Ising model on the simple cubic lattice, with J₁, J₂, Y and h

The infinite simple cubic lattice consists of the integer points (x, y, z), with metric R² = x² + y² + z². Each site has a spin σ = ±1, and H = Σ J σᵢσⱼ + Σ Y σᵢσⱼσₖσₗ − Σ h σᵢ, counting each pair once, with couplings labelled by symmetry class. Y acts on every image of the square (0,0,0), (1,0,0), (0,1,0), (1,1,0) (3 per site).

class | R² | example | pairs per site
1 | 1 | (0,0,0) to (1,0,0) | 3
2 | 2 | (0,0,0) to (1,1,0) | 6

Bound the ground-state energy per site, E₀, for (J₁, J₂, Y, h) = (−5, 3, −1, 1), (−8, 5, 1, 20), (3, 1, −1, 19) and (4, 1, 1, 7).

With spatial averages M = ⟨σ⟩, C = ⟨σᵢσⱼ⟩ and U = ⟨σᵢσⱼσₖσₗ⟩, the energy per site is E = 3J₁C₁ + 6J₂C₂ + 3YU − hM. An inequality that holds in every state of a small cluster can be averaged over all the cluster's symmetry images. That makes it a linear constraint on these moments in any configuration, periodic or not. Below, a, b, c, … are the values on a cluster's sites, in order, and brackets give the classes of their pairs. Each step adds a constraint that the last optimum violates, and minimizes E again. The steps were picked from a wider search, with the final certificate known.

For (−5, 3, −1, 1), E = −M − 15C₁ + 18C₂ − 3U. Term by term, E ≥ −37 at the moments (M, C₁, C₂, U) = (1, 1, −1, 1).
On the pair a (0,0,0), b (1,1,0) [in class 2], L₁ = ⟨(1−a)(1−b)⟩ = 1 − 2M + C₂ ≥ 0. It was −2 at the last optimum; now linear programming gives E ≥ −36 at (0, 1, −1, 1).
On the right triangle a (0,0,0), b (1,0,0), c (0,1,0) [ab, ac in class 1; bc in 2], ⟨(b+c−a)²⟩ = 3 − 4C₁ + 2C₂ ≥ 1, as the sum is odd, so L₂ = 1 − 2C₁ + C₂ ≥ 0. It was −2; now E ≥ −21 at (0, 0, −1, 1).
On (1,0,0), (0,1,0), (0,0,1) [all pairs in class 2], (a+b+c)² ≥ 1 gives L₃ = 1 + 3C₂ ≥ 0. It was −2; now E ≥ −43/3 at (1/3, 1/3, −1/3, 1).
On the regular tetrahedron a (0,0,0), b (1,1,0), c (1,0,1), d (0,1,1) [all pairs in class 2], ⟨(a+b+c+d−1)²⟩ = 5 − 8M + 12C₂ ≥ 1, so L₄ = 1 − 2M + 3C₂ ≥ 0. It was −2/3; now E ≥ −14 at (0, 1/3, −1/3, 1).
The certificate is E + 14 = (15/2)L₂ + 3L₃ + (1/2)L₄ + 3(1 − U), in which no term is negative. From above, a search of periodic cells suggests σ = −1 only where z ≡ 0 mod 2 (2-site cell). Per cell 2 of 6 and 8 of 12 pairs are antiparallel, which matches the optimum, so E₀ = −14.
Relative to the ordering energy (a uniformly random configuration’s energy minus this one’s), 14, the gap went 164%, 157%, 50%, 2.4%, 0, and dropping one constraint reopens it to 71% (L₂), 43% (L₃) or 2.4% (L₄). For general couplings the multipliers are −3J₁/2 on L₂, (J₁ + 4J₂ − h)/2 on L₃, h/2 on L₄ and −3Y on (1 − U). Varying h alone, the proof holds for 0 ≤ h ≤ 7.

For (−8, 5, 1, 20), E = −20M − 24C₁ + 30C₂ + 3U. With L₁ to L₄, E ≥ −25 at (1/2, 1/2, 0, −1).
On the tetrahedron a (0,0,0), b (1,0,0), c (0,1,0), d (0,0,1) [ab, ac, ad in 1; bc, bd, cd in 2], ⟨(b+c+d−a−1)²⟩ = 5 − 4M − 6C₁ + 6C₂ ≥ 1, so L₅ = 2 − 2M − 3C₁ + 3C₂ ≥ 0. It was −1/2; now E ≥ −21 at (1/2, 1/3, 0, −1).
On the square a (0,0,0), b (1,0,0), c (0,1,0), d (1,1,0) [ab, ac, bd, cd in 1; ad, bc in 2; abcd in U], ⟨(1−a)(1+b)(1+c)(1−d) + (1+a)(1−b)(1−c)(1+d)⟩ = 2 − 8C₁ + 4C₂ + 2U, so L₆ = 1 − 4C₁ + 2C₂ + U ≥ 0. It was −4/3; now E ≥ −17 at (1/2, 1/3, 0, 1/3).
The certificate is E + 17 = 3L₁ + 3L₄ + 4L₅ + 3L₆. Take σ = −1 only at (0,0,0), with periods (1,0,0), (0,2,0), (0,0,2) (4-site cell). Per cell 4 of 12 and 12 of 24 pairs are antiparallel, which matches the optimum, so E₀ = −17.
Relative to the ordering energy, 17, the gap went 47%, 24%, 0, and dropping one constraint reopens it to 12% (L₁), 12% (L₄), 12% (L₅) or 24% (L₆). The simpler choice of σ = −1 only where z ≡ 0 mod 2 (2-site cell) has moments (0, 1/3, −1/3, 1), so the certificate's nonzero term is L₁ = 2/3, and it lies 3·(2/3) = 2 above the lower bound.

For (3, 1, −1, 19), E = −19M + 9C₁ + 6C₂ − 3U. With L₁ to L₆, E ≥ −25 at (1, −1, 1, 1).
On (0,0,0), (1,0,0) [in class 1], L₇ = ⟨(1−a)(1−b)⟩ = 1 − 2M + C₁ ≥ 0. It was −2; now E ≥ −14 at (0, −1, −1/3, 1).
On the square a (0,0,0), b (1,0,0), c (0,1,0), d (1,1,0) [ab, ac, bd, cd in 1; ad, bc in 2], ⟨(a+b+c+d−1)²⟩ = 5 − 8M + 8C₁ + 4C₂ ≥ 1, so L₈ = 1 − 2M + 2C₁ + C₂ ≥ 0. It was −4/3; now E ≥ −25/2 at (1/2, 0, 0, 1).
On the square a (0,0,0), b (1,0,0), c (0,1,0), d (1,1,0), add these lines, whose means follow the arrows:
  −2(a + b + c + d) → −8M
  ab + ac + bd + cd → 4C₁
  ad + bc → 2C₂
  −abcd → −U
Over 2⁴ states the least sum is −3, so L₉ = 3 − 8M + 4C₁ + 2C₂ − U ≥ 0. It was −2; now E ≥ −8 at (2/5, 1/3, −1/15, 1).
The certificate is E + 8 = (1/2)L₄ + (9/4)L₉ + (3/4)(1 − U). Take σ = −1 only where y + z ≡ 0 mod 2 (2-site cell). Per cell 4 of 6 and 8 of 12 pairs are antiparallel, and the moments are (0, −1/3, −1/3, 1), so E₀ = −8.
Relative to the ordering energy, 8, the gap went 213%, 75%, 56%, 0, and dropping one constraint reopens it to 3.1% (L₄) or 56% (L₉). The simpler choice of σ = +1 everywhere has moments (1, 1, 1, 1), so the certificate's nonzero term is L₄ = 2, and it lies (1/2)·2 = 1 above the lower bound.

For (4, 1, 1, 7), E = −7M + 12C₁ + 6C₂ + 3U. With L₁ to L₉, E ≥ −37/3 at (−2/3, −1, −1/3, −1).
On the sites of L₂, (a+b+c)² ≥ 1 gives L₁₀ = 1 + 2C₁ + C₂ ≥ 0. It was −4/3; now E ≥ −9 at (0, −1, 1, −1).
On the sites of L₆, ⟨(1−a)(1−b)(1−c)(1−d) + (1+a)(1+b)(1+c)(1+d)⟩ = 2 + 8C₁ + 4C₂ + 2U, so L₁₁ = 1 + 4C₁ + 2C₂ + U ≥ 0. It was −2; now E ≥ −13/2 at (1/2, 0, 0, −1).
The certificate is E + 13/2 = (1/2)L₄ + 3L₇ + (9/4)L₁₁ + (3/4)(1 + U). Take σ = −1 only at (0,0,0), with periods (1,1,1), (1,−1,1), (−1,1,1) (4-site cell). Per cell 6 of 12 and 12 of 24 pairs are antiparallel, which matches the optimum, so E₀ = −13/2.
Relative to the ordering energy, 13/2, the gap went 90%, 38%, 0, and dropping one constraint reopens it to 38% (L₁₁). Dropping just L₄ or L₇ costs nothing. As M = 1/2 − (1/14)L₄ − (3/7)L₇ + (3/28)L₁₁ − (3/28)(1 + U), any configuration within ε of E₀ has 1/2 − (1/7)ε ≤ M ≤ 1/2 + (1/21)ε.

The searches whose results were kept took 0.8 s.